Do 4pσ and 4fπ cross in SiF²²⁺?

An electron in ℝ³ has H = −½Δ − 14/r_A − 9/r_B in atomic units, with A and B fixed R apart. In ξ = (r_A+r_B)/R and η = (r_B−r_A)/R, the level 4pσ has axial angular momentum m = 0, 2 nodes in ξ and one node in η, and 4fπ has m = 1, no node in ξ and 2 nodes in η (the names are those of the united atom). Are their energies E(R) ever equal?

Bounds are rounded outwards (lower ones down, upper ones up). The column "apart by at least" and the percentage come from the printed bounds.

4pσ starts from charge 23's 4p as −529/32 − 138.9R². 3sσ and 4pσ never cross, so at large R they end at −98/9 (n = 3 on A) and −49/8 (n = 4 on A), 4pσ with parabolic numbers n₁ = 2, n₂ = 1. There it is about −49/8 − 9/R + 27/(7R²).
4fπ starts from charge 23's 4f as −529/32 − 4.959R². 2pπ, 3dπ and 4fπ never cross, so at large R they end at −49/2 (n = 2 on A), −98/9 (n = 3 on A) and −81/8 (n = 2 on B), 4fπ with parabolic numbers n₁ = 0, n₂ = 0. There it is about −81/8 − 14/R.
These series put 4pσ lower at small R and 4fπ lower at large R.

With E = −2p²/R², 2r_Ar_B(H−E) is the sum of X = −∂(ξ²−1)∂ + m²/(ξ²−1) + p²(ξ²−1) − 23Rξ on ξ > 1 and Y = −∂(1−η²)∂ + m²/(1−η²) + p²(1−η²) − 5Rη on |η| < 1. 4pσ pairs X's third eigenvalue α with Y's second β, and 4fπ the lowest with the third. As α + β grows with p and vanishes at the level, a level is above a trial energy exactly when its α + β > 0 there. On Laguerre and Legendre series, X and Y are diagonal plus a sum of squares. Dropping the squares beyond a cut gives exact floors under α and β, and zeroing the coefficients beyond it gives ceilings.
At R = 0.25 and p = 0.73, 4pσ has α ≤ −2.6 and β ≤ 2.4, so α + β ≤ −0.2; 4fπ has α ≥ −12.14 and β ≥ 12.29, so α + β ≥ 0.15. So 4pσ < −2(0.73/0.25)² < 4fπ.
At R = 0.4 and p = 1.16, 4pσ has α ≥ −2.7 and β ≥ 2.9, so α + β ≥ 0.2; 4fπ has α ≤ −13.1 and β ≤ 12.8, so α + β ≤ −0.3. So 4fπ < −2(1.16/0.4)² < 4pσ.
Hence they cross between 0.25 and 0.4. At 0.4, cuts at N Laguerre and L Legendre terms give:
N | L | 4fπ | 4pσ | apart by at least | time
4 | 4 | [−18.27, −17.29] | [−16.49, −16.45] | 0.8 | 10 ms
4 | 6 | [−17.312, −17.310] | [−16.455, −16.454] | 0.855 | 9 ms

Bisecting [0.25, 0.4], with cuts that enclose each level to 1/30 of their difference before rounding:
R | 4pσ | 4fπ | lower | N, L (each the larger of the two levels')
0.3 | [−17.28, −17.27] | [−16.99, −16.97] | 4pσ | 4, 5
0.35 | [−16.88, −16.86] | [−17.15, −17.13] | 4fπ | 4, 5
0.32 | [−17.117, −17.114] | [−17.041, −17.040] | 4pσ | 4, 6
0.34 | [−16.96, −16.95] | [−17.11, −17.10] | 4fπ | 4, 6
0.33 | [−17.036, −17.033] | [−17.072, −17.071] | 4fπ | 4, 6
0.325 | [−17.076, −17.075] | [−17.056, −17.055] | 4pσ | 5, 6
0.328 | [−17.051, −17.050] | [−17.066, −17.065] | 4fπ | 5, 6
0.326 | [−17.0670, −17.0669] | [−17.0591, −17.0588] | 4pσ | 5, 6
0.327 | [−17.0589, −17.0587] | [−17.0621, −17.0619] | 4fπ | 5, 7
A crossing lies in [0.326, 0.327], a range of 0.31%. The product RE falls as R grows, by the virial theorem, so the energy there is between 0.327×(−17.059)/0.326 ≥ −17.112 and 0.326×(−17.066)/0.327 ≤ −17.013, using long cuts for 4pσ's floor at 0.327 and its ceiling at 0.326.

There, uncertified, 4pσ has kinetic energy 14.4, ⟨ξ⟩ = 2.85 and ⟨η⟩ = −0.27 in its eigenfunctions of X and Y, and 4fπ has 18.1, 3.64 and −0.03, so the slopes differ by 3.7/0.326 ≈ 11.

Since RE falls, on a stretch [x, y] the difference 4pσ − 4fπ is at least (y × 4pσ's floor at y − x × 4fπ's ceiling at x)/y:
on [0.64, 0.8], (0.64×18.1 − 0.8×13.7)/0.8 ≥ 0.780;
on [0.55, 0.64], (0.55×17.8 − 0.64×14.7)/0.64 ≥ 0.596;
on [0.493, 0.55], (0.493×17.6 − 0.55×15.3)/0.55 ≥ 0.476;
on [0.454, 0.493], (0.454×17.5 − 0.493×15.8)/0.493 ≥ 0.315;
on [0.426, 0.454], (0.426×17.4 − 0.454×16.1)/0.454 ≥ 0.226;
on [0.406, 0.426], (0.406×17.3 − 0.426×16.3)/0.426 ≥ 0.187;
on [0.4, 0.406], (0.4×17.31 − 0.406×16.41)/0.406 ≥ 0.644.
That excludes a crossing from 0.4 to 0.8.